Torsional levels of cyclohexanethiol

Let φ be the H–C–S–H dihedral angle of cyclohexanethiol (SMILES SC1CCCCC1), in one puckered conformation. In cm⁻¹, on 2π-periodic functions,

H = −F d²/dφ² + V, F = 9.59, V = 201 − 50 cos φ − 23 cos 2φ + 191 cos 3φ − 8 cos 4φ + 2 cos 5φ.

V was fitted to MP2/def2-TZVP energies along a relaxed scan (rms error 4 cm⁻¹), and F to the inverse reduced moment of inertia; the rounded numbers define H. Let E₀ < E₁ < … be the levels whose states are even in φ. Bound the ground level E₀ and the spacings above it, and find what they prove about the shape of cyclohexanethiol. All claims are about this model, not about experiment.

Bounds, including derived ones, the tabulated min U and any figure marked "at least", are rounded outwards (lower ones down, upper ones up). Percentages come from the printed numbers.

Between 0° and 180°, V peaks at 0° (313.0) and 121° (431.9). The well at 58° has V = 0.22 and V″ = 1597.2, so its harmonic quantum is √(2·9.59·1597.2) = 175.03 and its harmonic ground level 87.74. The well at 180° has V = 27.00 and V″ = 1939.0, so its harmonic quantum is √(2·9.59·1939.0) = 192.85 and its harmonic ground level 123.43.

For any S(φ), Barta's inequality with exp S gives E₀ ≥ min U, where U = V − 9.59(S″ + S′²). A cosine series S makes U a polynomial in cos φ, whose minimum is checked by Sturm's theorem.

S = 0.7 cos φ − 0.3 cos 2φ gives U ≈ 196.9 − 39.3 cos φ − 32.2 cos 2φ + 187.0 cos 3φ − 6.3 cos 4φ + 2.0 cos 5φ, with the minima 8.7 at 57° and 8.8 at 180°.

S = 1.105 cos φ − 0.274 cos 2φ − 0.776 cos 3φ gives a U with the minima 72.85 at 46°, 72.79 at 73° and 72.87 at 180°.

S = 1.445 cos φ − 0.466 cos 2φ − 0.977 cos 3φ + 0.0381 cos 4φ − 0.0317 cos 5φ − 0.0391 cos 6φ gives a U with the minima 79.58 at 38°, 79.52 at 61°, 79.55 at 84° and 79.54 at 180°.

cosines in S | best min U found | distance to the upper bound 81.887555, relative to the zero-point energy 81.7 | time
1 | 0.2 | 100% | 60 ms
2 | 8.6 | 90% | 80 ms
3 | 72.7 | 11% | 100 ms
4 | 72.8 | 11% | 200 ms
6 | 79.5 | 2.9% | 200 ms
8 | 80.90 | 1.2% | 500 ms
12 | 81.56 | 0.40% | 0.99 s

Excited levels need another argument. Keep cos mφ for m ≤ M. Within the omitted waves H ≥ 9.59m², and only the first 5 of them couple back, so a finite matrix bounds every level from below. That floor passes E₁ only from m ≈ √(117.1/9.59) = 3.5. The upper ends are Ritz values, and the results after this table use M = 18. Rows that would repeat the one above are left out.

M | E₀ | E₁ | time
4 | [78.1, 87.4] | [101, 129] | 7 ms
6 | [81.4, 82.8] | [116.2, 118.7] | 7 ms
8 | [81.86, 81.99] | [117.08, 117.25] | 9 ms
10 | [81.88747, 81.88818] | [117.1246, 117.1312] | 10 ms
12 | [81.887547, 81.887605] | [117.12568, 117.12588] | 10 ms
14 | [81.887554, 81.887556] | [117.125706, 117.125711] | 10 ms
16 | [81.887554, 81.887555] | [117.125706, 117.125707] | 10 ms

In this table Barta's bound with 4 cosines is passed at M = 4. The lowest harmonic level, 87.74, is too high by at least 5.8.

With E₁ in [117.125706, 117.125707], the spacing E₁ − E₀ is 35.238 to 35.239. The same truncation works in the other sector, where the bounds are subtracted before rounding. Among sin mφ, the lowest level is 0.45446 to 0.45447 above E₀. E₀ is about 231.1 below the lowest peak, at 0°.

Which levels belong to the well at 180°? A Ritz vector's residual, over the certified distance to the neighbouring levels, bounds the error in any probability (Davis–Kahan), here by 5×10⁻⁵. The weights from 121° to 180°, with its symmetric images, are:

level | energy | weight
E₀ | [81.887554, 81.887555] | ≤ 0.001
E₁ | [117.125706, 117.125707] | ≥ 0.999

So E₁ is the first of these levels to lie mostly in that range, and it is below the well's rim, 431.9. That conformer of cyclohexanethiol is 35.238 to 35.239 cm⁻¹ above the ground level. Against the well at 58°, the minima alone would say 26.78, and the harmonic levels 35.69.

Gaps and ratios use the printed bounds unless stated. Intermediate decimals and uncertified values are each rounded from full precision, but the harmonic levels and the differences between wells use the printed ones.